Second-order bounds on the occupation of 6a″ in HNSe

HNSe lies in the yz plane, with z pointing from N to Se and H on the +y side. It has N–H = 1.03 Å, N–Se = 1.72 Å and ∠HNSe = 108°. Ĥ is the Coulomb Hamiltonian of 12 electrons (30 more are frozen) in 9 orbitals: 12a′² 13a′² 14a′² 15a′² 5a″² 16a′² of Hartree–Fock (RHF) in cc-pVDZ, and the 3 virtual combinations closest to the STO-3G space. Its rounded integrals define a finite-basis problem, not the continuum one. Energies are in Eh, with totals counted from E(RHF) = −2454.755 Eh. The Fock levels are 12a′ −1.176 (62% on N), 13a′ −0.833 (60% on Se), 14a′ −0.609 (56% on N), 15a′ −0.501 (61% on N), 5a″ −0.429 (52% on Se), 16a′ −0.333 (86% on Se), 6a″ 0.064 (52% on N), 17a′ 0.350 (58% on Se) and 18a′ 0.561 (57% on H). Percentages are uncertified weights of orbitals on atoms and, below, of vectors in excitations i → a of the RHF determinant (only the largest are listed).

ψ is the lowest of 1316 ¹A′ states (in Cs), and A is the occupation of 6a″, the number of electrons in that orbital. Operators are projected on these states. Enclose ⟨A⟩ in ψ with a width quadratic in the error of the trial states φ: Ritz vectors in the Hartree–Fock determinant's Krylov spaces. A sharp floor under the second level may be used. Bounds are rounded outwards. Widths are taken from the printed bounds; other table entries, intermediate steps and diagnostics use unrounded values.

As exceptions, shares of the width and ratios quoted in the text come from the printed numbers. The bound s on the sine of φ's angle to ψ is rounded up.

The one-electron matrix of A has the rounded eigenvalues 0 (×8), 1. Filling the unrounded ones from either end with 6 pairs gives A₋ = 0 ≤ A ≤ A₊ = 2. The second ¹A′ level (60% 16a′² → 6a″²), rounded down, is β = 0.079. A verified Cholesky factorization of Ĥ − β plus a rank-one term proves that only ψ lies below it (this step needs the whole matrix, and is not timed below). Let E and a be the means in φ, r = (Ĥ − E)φ, σ = ‖r‖ and f = (A − a)φ. By Temple and Eckart, the sine of φ's angle to ψ is at most s = σ/√(σ² + (β − E)²).

For x ⊥ φ, subtracting [Ĥ, |x⟩⟨φ| − |φ⟩⟨x|] from A leaves ⟨A⟩ unchanged since ψ is an eigenstate (the hypervirial theorem). In φ, the mean becomes a′ = a − 2⟨r, x⟩ and the spread ρ = ‖f − Kx‖, where K is Ĥ − E projected off φ. Splitting ψ along and across φ then puts ⟨A⟩ between a′ ∓ 2sρ + s²(A∓ − a′ ∓ 2σ‖x‖), and solving Kx ≈ f removes the term linear in s.

Krylov 12 has E = −0.1116 and σ = 0.003060, so s = 0.003060/√(0.003060² + 0.1906²) ≈ 0.0161. It has a = 0.129898, ‖f‖ = 0.4696 and ⟨r, f⟩ = 3.12×10⁻⁵. On f, K has mean 0.75954 and root mean square 0.87088, so the best multiple is x = (0.75954/0.87088²) f = 1.00 f, with ρ = 0.4696×√(1 − (0.75954/0.87088)²) ≈ 0.230. With x minimizing ρ among m vectors f, Kf, …:
m | ms | ρ | ‖x‖ | a′ | 2sρ | lower | upper
0 | – | 0.470 | 0 | 0.129898 | 0.0151 | 0.114 | 0.146
1 | 5 | 0.230 | 0.470 | 0.129836 | 0.00738 | 0.122 | 0.138
2 | 13 | 0.117 | 0.711 | 0.129802 | 0.00375 | 0.1260 | 0.1341
4 | 22 | 0.0442 | 0.832 | 0.129789 | 0.00142 | 0.1283 | 0.1317
8 | 33 | 0.0141 | 0.867 | 0.129837 | 0.000452 | 0.1293 | 0.1308
16 | 49 | 0.000697 | 0.881 | 0.129977 | 2.24×10⁻⁵ | 0.12991 | 0.13049
32 | 73 | 4.51×10⁻⁷ | 0.881 | 0.129977 | 1.45×10⁻⁸ | 0.12994 | 0.13047

At m = 16 the bounds are 0.129977 − 2.24×10⁻⁵ − 0.000258×(0.130 + 0.0054) and 0.129977 + 2.24×10⁻⁵ + 0.000258×(1.870 + 0.0054). The two terms in ρ are then 7.7% of the width, against 94% at m = 0. The last x is 77% 5a″² → 6a″², 7.3% 16a′² → 6a″² and 4.9% RHF, and its largest contributions to a′ − a are −0.00045 (5a″² → 6a″²), 0.00036 (16a′² → 6a″²) and 0.00012 (15a′ 16a′ → 6a″²).

Diagonalization gives 0.130029, from which these errors are counted. Each row uses the first m within 15% of its best width (before clipping to A's range), and the last column divides its width by 0.130, the distance from RHF's 0 to the uncertified true 0.130 (A₋ or A₊ marks a bound no better than that):
φ | dimension | σ | s | error of a | of the last a′ | width at m = 0 | m used | lower | upper | relative width
RHF | 1 | 0.399 | 0.981 | −0.13 | −0.13 | 2.0 | 0 | A₋ | A₊ | 15
Krylov 2 | 2 | 0.171 | 0.711 | −0.095 | −0.045 | 1.4 | 2 | A₋ | 1.2 | 9.2
Krylov 4 | 4 | 0.0607 | 0.309 | −0.037 | −0.0086 | 0.52 | 8 | 0.09 | 0.32 | 1.8
Krylov 6 | 6 | 0.0259 | 0.135 | −0.0082 | −0.0011 | 0.28 | 16 | 0.125 | 0.164 | 0.30
Krylov 8 | 8 | 0.0106 | 0.0554 | −0.0015 | −0.00032 | 0.12 | 16 | 0.1291 | 0.1356 | 0.050
Krylov 12 | 12 | 0.00306 | 0.0161 | −0.00013 | −5.2×10⁻⁵ | 0.032 | 16 | 0.12991 | 0.13049 | 0.0045
Krylov 16 | 16 | 0.000704 | 0.00370 | −7.8×10⁻⁵ | −2.5×10⁻⁶ | 0.0071 | 32 | 0.130024 | 0.130052 | 0.00022

For RHF the commutator gains less than 15%. From Krylov 2 to Krylov 16, s falls 190-fold, the plain width 200-fold and the corrected one 43000-fold. The largest changes of occupation from RHF are 15a′ −0.027, 5a″ −0.121, 6a″ +0.130, 17a′ +0.042 and 18a′ +0.027 (uncertified).

Changing N–Se from 1.72 Å, with new orbitals, Krylov 16 gives:
N–Se | RHF | range | s | m | ρ | a′ | lower | upper
1.50 Å | 0 | [0, 2] | 0.0014 | 32 | 2.8×10⁻⁸ | 0.0826222 | 0.0826220 | 0.0826256
2.00 Å | 0 | [0, 2] | 0.0083 | 32 | 6.2×10⁻⁶ | 0.23339 | 0.23337 | 0.23351
2.30 Å | 0 | [0, 2] | 0.040 | 32 | 3.7×10⁻⁵ | 0.5760 | 0.5749 | 0.5783
2.80 Å | 0 | [0, 2] | 0.49 | 8 | 0.033 | 0.96 | 0.68 | 1.26

So ⟨A⟩ rises at each step from 1.50 Å to 2.80 Å.